Second-order bounds on the occupation of 16b in 2,5-diketopiperazine

2,5-Diketopiperazine, C₄H₆N₂O₂, has the SMILES O=C1CNC(=O)CN1, whose order numbers its heavy atoms. The conformer taken has these (x, y, z) in Å and their images under (x, y) → (−x, −y): O1 (−0.05, −2.69, −0.23), C2 (−0.01, −1.47, −0.11), C3 (−1.28, −0.67, 0.13), N4 (−1.15, 0.75, −0.17), H on C3 (−1.59, −0.84, 1.17), H on C3 (−2.06, −1.10, −0.51), H on N4 (−1.99, 1.31, −0.29). Ĥ is the Coulomb Hamiltonian of 2 electrons (58 more are frozen) in 17 orbitals: 15b² of Hartree–Fock (RHF) in cc-pVDZ, and the 16 virtual combinations closest to the STO-3G space. Its rounded integrals define a finite-basis problem, not the continuum one. Energies are in Eh, with totals counted from E(RHF) = −413.650 Eh. The lowest Fock levels are 15b −0.394, 16b 0.256, 16a 0.258, 17a 0.459 (24% on H) and 17b 0.494 (36% on H). Percentages are uncertified weights of orbitals on atoms (all H together) and, below, of vectors in excitations i → a of the RHF determinant (only the largest are listed).

ψ is the lowest of 81 ¹A states (in C₂), and A is the occupation of 16b, the number of electrons in that orbital. Operators are projected on these states. Enclose ⟨A⟩ in ψ with a width quadratic in the error of the trial states φ: the normalized Møller–Plesset wavefunctions through a given order. A sharp floor under the second level may be used. Bounds are rounded outwards. Widths are taken from the printed bounds; other table entries, intermediate steps and diagnostics use unrounded values.

As exceptions, shares of the width and ratios quoted in the text come from the printed numbers. The bound s on the sine of φ's angle to ψ is rounded up.

The one-electron matrix of A has the rounded eigenvalues 0 (×16), 1. Filling the unrounded ones from either end with 1 pair gives A₋ = 0 ≤ A ≤ A₊ = 2. The second ¹A level (99% 15b → 16b), rounded down, is β = 0.444. A verified Cholesky factorization of Ĥ − β plus a rank-one term proves that only ψ lies below it (this step needs the whole matrix, and is not timed below). Let E and a be the means in φ, r = (Ĥ − E)φ, σ = ‖r‖ and f = (A − a)φ. By Temple and Eckart, the sine of φ's angle to ψ is at most s = σ/√(σ² + (β − E)²).

For x ⊥ φ, subtracting [Ĥ, |x⟩⟨φ| − |φ⟩⟨x|] from A leaves ⟨A⟩ unchanged since ψ is an eigenstate (the hypervirial theorem). In φ, the mean becomes a′ = a − 2⟨r, x⟩ and the spread ρ = ‖f − Kx‖, where K is Ĥ − E projected off φ. Splitting ψ along and across φ then puts ⟨A⟩ between a′ ∓ 2sρ + s²(A∓ − a′ ∓ 2σ‖x‖), and solving Kx ≈ f removes the term linear in s.

Order 1 has E = −0.0032 and σ = 0.009144, so s = 0.009144/√(0.009144² + 0.4472²) ≈ 0.0205. It has a = 0.001591, ‖f‖ = 0.05544 and ⟨r, f⟩ = −0.000280. On f, K has mean 0.92302 and root mean square 0.94681, so the best multiple is x = (0.92302/0.94681²) f = 1.03 f, with ρ = 0.05544×√(1 − (0.92302/0.94681)²) ≈ 0.0123. With x minimizing ρ among m vectors f, Kf, …:
m | ms | ρ | ‖x‖ | a′ | 2sρ | lower | upper
0 | – | 0.0554 | 0 | 0.001591 | 0.00227 | A₋ | 0.0047
1 | 0.3 | 0.0123 | 0.0571 | 0.002168 | 0.000505 | 0.0016 | 0.0036
2 | 0.9 | 0.00383 | 0.0632 | 0.002106 | 0.000156 | 0.0019 | 0.0031
4 | 2 | 0.000260 | 0.0644 | 0.002073 | 1.06×10⁻⁵ | 0.00206 | 0.00292
8 | 2 | 5.18×10⁻⁶ | 0.0644 | 0.002072 | 2.12×10⁻⁷ | 0.00207 | 0.00291

At m = 4 the bounds are 0.002073 − 1.06×10⁻⁵ − 0.000418×(0.002 + 0.0012) and 0.002073 + 1.06×10⁻⁵ + 0.000418×(1.998 + 0.0012). The two terms in ρ are then 2.5% of the width. The last x is 94% 15b² → 16b², and its largest contributions to a′ − a are 0.00059 (15b² → 16b²) and −0.00015 (15b² → 16a²).

Diagonalization gives 0.002124, from which these errors are counted. Each row uses the first m within 15% of its best width, and the last column divides its width by 0.00212, the distance from RHF's 0 to the uncertified true 0.00212 (A₋ or A₊ marks a bound no better than that):
φ | dimension | σ | s | error of a | of the last a′ | width at m = 0 | m used | lower | upper | relative width
RHF | 1 | 0.0644 | 0.144 | −0.0021 | −0.0021 | 0.042 | 0 | A₋ | 0.042 | 20
order 1 | 81 | 0.00914 | 0.0205 | −0.00053 | −5.2×10⁻⁵ | 0.0047 | 4 | 0.00206 | 0.00292 | 0.41
order 2 | 81 | 0.00180 | 0.00403 | −7.0×10⁻⁵ | −3.3×10⁻⁶ | 0.0011 | 8 | 0.002120 | 0.002154 | 0.016

For RHF the commutator gains less than 15%. From order 1 to order 2, s falls 5.1-fold, the plain width 4.3-fold and the corrected one 25-fold. The largest changes of occupation from RHF are 15b −0.005, 16b +0.002 and 16a +0.003 (uncertified).